Magnetization steps of spins 1/2 on a trivalent cage of 1 triangle, 3 quadrilaterals and 3 pentagons

All 10 sites have spin s = 1/2. H = Σ J Sᵢ·Sⱼ over 15 bonds:
J = 1 on 1–2, 1–5, 1–6, 2–3, 2–8, 3–4, 3–9, 4–5, 4–10, 5–6, 6–7, 7–8, 7–10, 8–9, 9–10
Bound the lowest energy E(S) of each total spin. With M the total Sᶻ, which M are provably the ground state's in H − hM?

Bounds on E(S) are rounded outwards (lower ones down, upper ones up), and the largest ε is rounded up. Gaps, steps and percentages come from the printed numbers.

The polarized state has E(5) = 15×0.25 = 3.75. A magnon Σ uᵢS⁻ᵢ lowers this by ε if εuᵢ = Σⱼ J sⱼ(uᵢ − uⱼ). Here Σⱼ J sⱼ is 1.5 on every site, which leads to ε(ε³ − 5ε² + 7ε − 5/2)(ε³ − 5ε² + (31/4)ε − 29/8)² = 0. The largest ε is the top root of ε³ − 5ε² + 7ε − 5/2, just under 2.8547. Magnons are bosons whose hard cores and SᶻSᶻ repulsion (J > 0) only raise the energy, so E(5 − k) ≥ 3.75 − 2.8547k, and ε is the saturation field.

For S = 2, split H − (45/19)M into solvable pieces, whose minima add up to a lower bound. S(A) sums the spins on the sites A, and a ⊗ b → c gives the sizes of two spins and of their sum. M′ is a piece's own M:
  (33/38) S₁·S₂ − (33/38)M′ is least at 1/2 ⊗ 1/2 → 0: (33/38)×(−3/4) − (33/38)×0 = −99/152; likewise S₄·S₅ and S₆·S₇
  (6/19) S₂·S₃ − (6/19)M′ is least at 1/2 ⊗ 1/2 → 0: (6/19)×(−3/4) − (6/19)×0 = −9/38; likewise S₂·S₈, S₃·S₄, S₄·S₁₀, S₇·S₈ and S₇·S₁₀
  (1/19) S₂·S(3,8) − (3/38)M′ is least at 1/2 ⊗ 1 → 1/2: (1/19)×(−1) − (3/38)×(1/2) = −7/76; likewise S₄·S(3,10) and S₇·S(8,10)
  (5/38) S₂·S(1,3,8) is least at 1/2 ⊗ 3/2 → 1: (5/38)×(−5/4) = −25/152; likewise S₄·S(3,5,10) and S₇·S(6,8,10)
  (1/2) S(1,5,6)² − (3/2)M′ is least at spin 1/2: (1/2)×(3/4) − (3/2)×(1/2) = −3/8
  (1/2) S(2,9)·S(3,8) − (15/19)M′ is least at 1 ⊗ 1 → 1: (1/2)×(−1) − (15/19)×1 = −49/38; likewise S(3,10)·S(4,9) and S(7,9)·S(8,10)
Bonds in several pieces get their full J: 33/38 + 5/38 = 1 on 1–2; 1/2 + 6/19 + 5/38 + 1/19 = 1 on 2–3; 2×1/2 = 1 on 3–9 (and bonds equivalent by symmetry). The pieces' fields total 3/2 + 33/38 = 45/19 on 1, 5, 6; 33/38 + 15/19 + 2×6/19 + 3/38 = 45/19 on 2, 4, 7; 2×15/19 + 2×6/19 + 2×3/38 = 45/19 on 3, 8, 10; 3×15/19 = 45/19 on 9. Subtract the squares' s(s+1) terms, 9/8. The sum is −3×99/152 − 6×9/38 − 3×7/76 − 3×25/152 − 3/8 − 3×49/38 − 9/8 = −723/76, so at M = S, E(S) ≥ −723/76 + (45/19)S.

A moment bound minimizes ⟨H⟩ requiring only ⟨O†O⟩ ≥ 0 for spin polynomials O of a given degree (at degree 3, scalars and vectors on connected sites), and that S² acts as S(S+1) in the moments used. From degree 2 it also uses two facts about a sector's lowest state: ⟨[H, Sᵢ·Sⱼ×Sₖ]⟩ = 0, and ⟨[O, [H, O]]⟩ ≥ 0 for O = Σ c Sᵢ·Sⱼ. At S = 2 the sizes are 12 (<0.1 s), 132 (0.1 s) and 450 (0.3 s) moments. Certified bounds on E(S), with the pieces retuned for each S:
S | multiplets | magnons ≥ | pieces ≥ | degree 1 ≥ | degree 2 ≥ | degree 3 ≥ | trial ≤
4 | 9 | 0.895 | 0.750 | −3.508 | 0.895 | 0.895 | 0.896
3 | 35 | −1.960 | −2.250 | −5.604 | −1.565 | −1.441 | −1.398
2 | 75 | −4.815 | −4.777 | −7.177 | −3.519 | −3.411 | −3.270
1 | 90 | −7.669 | −5.750 | −8.225 | −4.700 | −4.599 | −4.517
0 | 42 | −10.524 | −5.750 | −8.746 | −5.131 | −5.062 | −5.045

Relative to the spectrum's width, about 3.75 + 5.045 = 8.795, the worst gaps to the trial energies are 62% for magnons (at S = 0), 17% for pieces (at S = 2), 50% for degree 1 (at S = 4), 2.8% for degree 2 (at S = 2) and 1.6% for degree 3 (at S = 2).

M = S is lowest wherever its trial energy − hS is below the lower bound − hS′ of every other spin S′. That proves these steps below saturation:
  M = 0 between h = 0 and −4.599 + 5.045 = 0.446
  M = 1 between h = −4.517 + 5.062 = 0.545 and −3.411 + 4.517 = 1.106
  M = 2 between h = −3.27 + 4.599 = 1.329 and −1.441 + 3.27 = 1.829
  M = 3 between h = −1.398 + 3.411 = 2.013 and 0.895 + 1.398 = 2.293
  M = 4 between h = 0.896 + 1.441 = 2.337 and 3.75 − 0.896 = 2.854
The widest of these, at 1/5 of the full M, spans 20% of the saturation field.